Zero-point energy of ¹²¹Sb³⁵Cl from local energies

The ³Σ⁻ state of ¹²¹Sb³⁵Cl, not rotating and with electron spin ignored, is modelled in cm⁻¹ on the whole line by

H = −1.398 d²/dx² + V, V = 24600y² + 1100y³ + 1800y⁴, y = 1 − e⁻ˣ < 1.

Here x = 1.5(r − 2.358) for a bond length r in Å, and the reduced mass 27.124 u gives the kinetic coefficient K = 1.398. V was fitted to CCSD(T)/def2-TZVPP energies from 2.15 to 2.68 Å (rms error 0.9 cm⁻¹ about its unrounded minimum) and made to keep a single well outside that range; the rounded numbers define H.

Enclose the lowest eigenvalue E₀, and test the spectroscopic formulas for ¹²¹Sb³⁵Cl against it. All claims are about this model, not about experiment.

Bounds, including any figure marked "at least", are rounded outwards (lower ones down, upper ones up). Slacks and percentages come from the printed numbers.

Expanding, V = 24600(x² − 0.9553x³ + 0.5894x⁴ + …). Perturbation theory then gives levels Y₀₀ + ωₑ(v + ½) − ωₑxₑ(v + ½)², with ωₑ = 2√(1.398·24600) = 370.895133, ωₑxₑ = 1.156034 and Dunham's constant Y₀₀ = 0.029934.

A Morse curve D(y − η)² has levels (2v + 1)√(KD)(1 − η) − K(v + ½)². With D = 24449.5 and η = −0.00011, V minus that curve is about −0.0002958 − 5.379y + 150.5y² + 1100y³ + 1800y⁴, which is at least −0.044 (lowest at y = 0.015). So

E₀ ≥ √(1.398·24449.5)·1.00011 − 1.398/4 − 0.044 ≥ 184.50.

For A = d/dx + W(y), H = K A†A + U with U = V − KW² + K(1 − y)dW/dy, so E₀ ≥ min U. A linear W repeats the Morse comparison. A term wy² in W would cancel the 1100y³ at w ≈ 2.97, and keeps U bounded below for |w| < √(1800/1.398) = 35.9. Take

W = −0.47767 + 132.68y + 2.96y²,
U ≈ 185.1677 − 0.007673y − 14.69y² + 1.919y³ + 1788y⁴.

U has minima 185.1375 at y = −0.064 and 185.1375 at y = 0.064, so E₀ ≥ 185.137. That removes 93% of the Morse bound's slack. It is still 0.051 under the best upper bound below, 185.1882846. In an uncertified grid solution the discarded K⟨A†A⟩ accounts for 3.6×10⁻⁵ cm⁻¹, and the rest is the mean of U above the bound.

From above, take φ = exp(−132.23x − 132.7e⁻ˣ). Integrating by parts, 265.4⟨yⁿ⁺¹⟩ = (0.94 − n)⟨yⁿ⟩ + n⟨yⁿ⁻¹⟩, so ⟨y⟩ = 0.003542, ⟨y²⟩ = 0.0037670968, ⟨y³⟩ = 1.1645×10⁻⁵ and ⟨y⁴⟩ = 4.2492×10⁻⁵. The kinetic energy is 1.398·132.23/2, and

E₀ ≤ ⟨H⟩ ≈ 92.428770 + 92.670581 + 0.012809 + 0.076485, at most 185.18865.

The local energy Hφ/φ ≈ 185.206 − 11.13y − 17.79y² + 1100y³ + 1800y⁴ has variance σ² = 0.37327. Also V ≥ 24480(y + 0.0003)² − 1, which puts E₁ above 551. Temple's inequality, E₀ ≥ ⟨H⟩ − σ²/(E₁ − ⟨H⟩), then lowers ⟨H⟩ by 0.37327/(551 − 185.18865) ≈ 0.001020, to E₀ ≥ 185.18762.

Now multiply φ by a polynomial F(y). Any positive ψ gives Barta's bound E₀ ≥ min Hψ/ψ, which is the factorization with W = −ψ′/ψ; a linear program chooses F for it. Temple's bound uses the F of lowest energy (Ritz's). Each slack is the distance below 185.1882846, relative to the anharmonic shift |E₀ − ωₑ/2| = 0.259.

degree ≤ | Barta | slack | Temple | slack | Ritz (upper) | time
0 | 160.08 | 9690% | 185.18762 | 0.26% | 185.18865 | 200 ms
2 | 184.64 | 212% | 185.18760 | 0.26% | 185.18863 | 400 ms
4 | 185.106 | 32% | 185.1882830 | 0.00062% | 185.1882849 | 400 ms
6 | 185.1852 | 1.2% | 185.1882845 | 3.9×10⁻⁵% | 185.1882846 | 700 ms
8 | 185.188240 | 0.017% | 185.1882845 | 3.9×10⁻⁵% | 185.1882846 | 2.2 s

Barta's certificate for degree ≤ 6 is F = 1 + 0.00796y + 0.00754y² − 0.9725y³ − 1.95y⁴ − 1.25y⁵ + 3.3y⁶. Its local energy dips to 185.18547 at y = −0.118, 185.18524 at y = −0.011 and 185.18522 at y = 0.090, while φ has an rms width of 0.061 in y. Sturm's theorem shows that neither F nor (H − 185.1852)(Fφ)/φ has a root with y ≤ 1.

Barta's bound passes Temple's for φ alone at degree 8. For ¹²¹Sb³⁵Cl the best enclosure is 185.1882845 ≤ E₀ ≤ 185.1882846 cm⁻¹. Hence ωₑ/2 = 185.448 is too high by at least 0.25, ωₑ/2 − ωₑxₑ/4 = 185.1586 is too low by at least 0.029 and ωₑ/2 − ωₑxₑ/4 + Y₀₀ = 185.188492 is too high by at least 0.00020.

Gaps and ratios use the printed bounds unless stated. Intermediate decimals and uncertified values are each rounded from full precision, but the tested formulas use the printed constants. The final lower bound is the table's at degree 6, and the worked certificates are lower rungs.